The 2sσ level of SN²²⁺ at R = 0.15 bohr

An electron in ℝ³ has H = −½Δ − 16/r_A − 7/r_B in atomic units, with A and B fixed 0.15 apart. In ξ = (r_A+r_B)/0.15 and η = (r_B−r_A)/0.15, 2sσ has axial angular momentum m = 0, one node in ξ and no node in η. We enclose the 2sσ eigenvalue E.

Bounds are rounded outwards (lower ones down, upper ones up). Gaps and percentages come from the printed numbers, unless stated otherwise.

At R = 0 the level is the 2s state of charge 23, at −529/8. At large R, 2sσ becomes A's n = 2 parabolic state with n₁ = 1, n₂ = 0, at −32.

With E = −(800/9)p², 2r_Ar_B(H−E) splits into
X = −∂(ξ²−1)∂ + p²(ξ²−1) − 3.45ξ on ξ > 1 and Y = −∂(1−η²)∂ + p²(1−η²) − 1.35η on |η| < 1.
Let α be X's second eigenvalue, and β Y's lowest. Both grow with p, and they cancel at the p of 2sσ. So any p and λ with α ≥ λ ≥ −β prove E ≥ −(800/9)p², and the reverse inequalities prove the reverse.

For a lower bound take p = 0.773 and λ = −0.07, and put ν = 3.45/2p = 1725/773 and x = 1.546(ξ−1). Expand in Laguerre functions, f = e^(−x/2) Σ cₖLₖ(x). X is the diagonal 3.092(k+1/2) − ν(ν−1) − 3.45, plus D†D with D = x d/dx + x/2 − 952/773. D†D is a sum of squares that link neighbouring k. Dropping the squares that reach k ≥ 3 can only lower X + 0.07. It leaves a diagonal tail ≥ 4.69 and this form, exact in the proof and rounded here:
−4.582c₀² − 1.490c₁² + 1.602c₂² + (1.232c₀ + c₁)² + (0.2316c₁ + 2c₂)².
Gaussian elimination, here and below on the exact form, gives the pivots −3.07 (c₀), 0.0581 (c₁), 1.91 (c₂). Each negative one counts an eigenvalue under λ, and with one negative pivot, α ≥ −0.07.

On series Σ (2l+1)uₗPₗ(η) of Legendre polynomials, Y − 0.07 has the form Σ [(2l+1)(l²+l−1.42)uₗ² + 1.35(l+1)(uₗ−uₗ₊₁)² + 0.597529(l+1)(l+2)(uₗ−uₗ₊₂)²/(2l+3)]. Dropping the squares that reach l ≥ 4 leaves a tail ≥ 18.58 and this symmetric 4×4 band matrix:
l | diagonal | to l+1 | to l+2 | pivot
0 | 0.3284 | −1.35 | −0.3984 | 0.328
1 | 6.507 | −2.7 | −0.7170 | 0.957
2 | 30.05 | −4.05 | – | 9.89
3 | 78.83 | – | – | 72.9
With no negative pivot, β ≥ 0.07 and E ≥ −(800/9)(0.773)² ≥ −53.12.

For an upper bound keep every square, but set the coefficients with k ≥ 3 or l ≥ 4 to zero, which can only raise α and β. At p = 0.768, λ = −0.1 and ν = 575/256, X + 0.1 gives
−4.613c₀² − 1.541c₁² + 1.531c₂² + (1.246c₀ + c₁)² + (0.2461c₁ + 2c₂)² + (−0.7539c₂)²,
with pivots −3.06 (c₀), 0.0271 (c₁), −2.83 (c₂), so α < −0.1. Y − 0.1 gives Σ [(2l+1)(l²+l−1.45)uₗ² + 1.35(l+1)(uₗ−uₗ₊₁)² + 0.589824(l+1)(l+2)(uₗ−uₗ₊₂)²/(2l+3)], which is about −0.40 at (u₀, u₁, u₂, u₃) = (17, 4, 1, 0). So β < 0.1 and E < −52.42.

Keeping N Laguerre and L Legendre terms, and tuning p, gives these bounds on E. The spreads are the distances between the two bounds on α, and on β, at the true p.
N | L | α spread | β spread | lower | upper | gap/(−E) | time
0 | 0 | – | – | −89.8 | none | – | 4 ms
3 | 2 | 0.003 | 0.5 | −58.5 | −52.4 | 12% | 7 ms
3 | 4 | 0.003 | 0.001 | −52.797 | −52.751 | 0.087% | 6 ms
4 | 6 | 0.0004 | 1×10⁻⁷ | −52.7736 | −52.7692 | 0.0083% | 6 ms
5 | 6 | 7×10⁻⁵ | 1×10⁻⁷ | −52.77191 | −52.77118 | 0.0014% | 7 ms
6 | 6 | 1×10⁻⁵ | 1×10⁻⁷ | −52.77164 | −52.77148 | 0.00030% | 6 ms
8 | 6 | 9×10⁻⁷ | 1×10⁻⁷ | −52.771573 | −52.771561 | 2.3×10⁻⁵% | 7 ms
10 | 8 | 8×10⁻⁸ | <10⁻¹¹ | −52.77156671 | −52.77156587 | 1.6×10⁻⁶% | 7 ms
The first row, with no squares, solves 6p + 1.725/p − 2.975625/p² = 4.8. With long cuts but one whole group of squares omitted, the bound is −67.3 without D†D (28% too low), −64.6 without 1.35(1−η) (22% too low) and −57.0 without p²(1−η²) (8.0% too low).

Uncertified, the eigenfunctions of X and Y for 2sσ have ⟨ξ⟩ = 2.505, ⟨ξ²⟩ = 8.919, ⟨η⟩ = 0.412 and ⟨η²⟩ = 0.408. So ⟨1/r_A⟩ = (40/3)(2.505 + 0.412)/(8.919 − 0.408) = 4.57, ⟨1/r_B⟩ = (40/3)(2.505 − 0.412)/(8.919 − 0.408) = 3.28. Their unrounded values give ⟨−½Δ⟩ = 43.3 and, by the virial theorem, dE/dR = 63.

Stretching SN²²⁺ in 2sσ, cuts that reach a gap of 0.01% before rounding give:
R | p | N | L | E
0.08 | 0.43 | 5 | 4 | [−58.309, −58.305]
0.15 | 0.77 | 4 | 5 | [−52.774, −52.769]
0.25 | 1.2 | 4 | 5 | [−47.924, −47.918]
0.4 | 1.9 | 4 | 6 | [−43.824, −43.821]
0.6 | 2.7 | 4 | 7 | [−40.828, −40.826]
1.2 | 5.2 | 3 | 9 | [−37.029, −37.026]